Gap between bands −2 and −1 in the continuum model of graphene twisted by 1.5°

Write wave vectors in the basis of two unit moiré reciprocal vectors, the second 60° anticlockwise of the first, so that G has integer entries and K = (1/3, 1/3). In one valley and in meV, layer 1 has 450 σ·p with p = k + G + K, and layer 2 has 450 σ·p with p = k + G − K. Tunnelling from 2 to 1 is T = Σ (120 σ·n) exp(iq·r), over q = (−1/3, −1/3), (2/3, −1/3), (−1/3, 2/3), where n is q's direction turned anticlockwise by 90°. Number the bands in order as …, −1, 1, …, continuing from the bare cones. Bound Δ = min E₋₁(k) − max E₋₂(k).

Bounds, including those on ‖W‖ and |k| below, are rounded outwards (lower ones down, upper ones up). Percentages and bounds on Δ come from the printed numbers.

T has two off-diagonal entries, each 120 times a sum of three phases. So W, which is all of H but the kinetic term, has ‖W‖ ≤ 3×120 = 360.

H has no lowest level, so a truncated matrix A gives no bound by itself. In the window |E| < 260, and for |k| ≤ 0.578, an omitted wave keeps a margin d = 450(|G ± K| − 0.578) − 360 − 260. If every d is positive, the omitted block of H − E has an inverse between ±1/d, even while W is being switched on. So by the Schur complement, with N states kept, bands −2 and −1 lie between levels N/2 − 1 and N/2 of A − R and the same levels of A + R, where R = Σ W|p⟩⟨p|W/d over the omitted states. A bound counts only if it falls inside the window. Where a coarse search puts the edges:

states | least d | E₋₂ at Γ, in A | certified | E₋₁ at Γ, in A | certified
24 | 450(√(7/3) − 0.578) − 620 ≈ −193 | −161.0 | no bound | −45.3 | no bound
48 | 450(√(13/3) − 0.578) − 620 ≈ 57 | −160.8 | [−161.3, −159.5] | −45.2 | [−45.9, −44.1]
108 | 450(√(25/3) − 0.578) − 620 ≈ 419 | −160.78 | [−160.79, −160.78] | −45.23 | [−45.23, −45.22]

In A, E₋₂ is too low with 24 states, and E₋₁ is too low with 24 states. Threefold rotations leave 1/3 of the zone, a polygon with corners Γ = (0, 0), M′ = (1/2, −1/2), M = (0, 1/2), K′ = (2/3, −1/3) and K = (1/3, 1/3).

k | bare cones | E₋₂ | E₋₁
Γ | −260, −260 | [−161, −160] | [−46, −45]
M′ | −130, −130 | [−193, −192] | [−20, −19]
K | −260, 0 | [−221, −220] | [−1, 1]
K′ | −260, 0 | [−221, −220] | [−1, 1]

A is affine in k. On a triangle, the top Ritz value of A + R in the centre's states up to band −2 is convex, and so greatest at a corner. Six triangles give E₋₂ ≤ −126:

corners | top Ritz value there
Γ, M, (1/6, 1/6) | −126, −168, −176
Γ, (1/3, −1/6), K | −126, −159, −179
Γ, M′, (1/3, −1/6) | −126, −168, −176
(1/6, 1/6), M, K | −172, −178, −214
(1/3, −1/6), M′, K′ | −172, −178, −214
(1/3, −1/6), K′, K | −167, −199, −167

For E₋₁, add to A − R a large multiple of the projector on the centre's states up to band −2. By its rank, the least eigenvalue is still at most the level that bounds E₋₁. That is concave, and so least at a corner. Six triangles give E₋₁ ≥ −77:

corners | least eigenvalue there
Γ, M, (1/6, 1/6) | −77, −41, −33
Γ, (1/3, −1/6), K | −77, −49, −51
Γ, M′, (1/3, −1/6) | −77, −41, −33
(1/6, 1/6), M, K | −36, −32, −11
(1/3, −1/6), M′, K′ | −36, −32, −11
(1/3, −1/6), K′, K | −40, −29, −57

Conversely, E₋₂ ≥ −160.78343 at Γ and E₋₁ ≤ −45.22983 there too, so Δ ≤ 115.55360. The slack is the distance to that, as a share of its size. Now bisect the worst cell repeatedly, each half keeping its parent's bound if that is better.

triangles | max E₋₂ ≤ | min E₋₁ ≥ | Δ ≥ | slack | time
6 + 6 | −126 | −77 | 49 | 58% | 0.2 s
24 + 24 | −159.1 | −48.3 | 110.8 | 4.1% | 1.1 s
100 + 100 | −160.78325 | −45.22992 | 115.55333 | 0.00023% | 4.9 s

So 115.55333 ≤ Δ ≤ 115.55360 meV. Discarding the cells whose bounds rule them out puts the maximum within 0.0023 of Γ and the minimum within 0.002 of Γ, up to symmetry.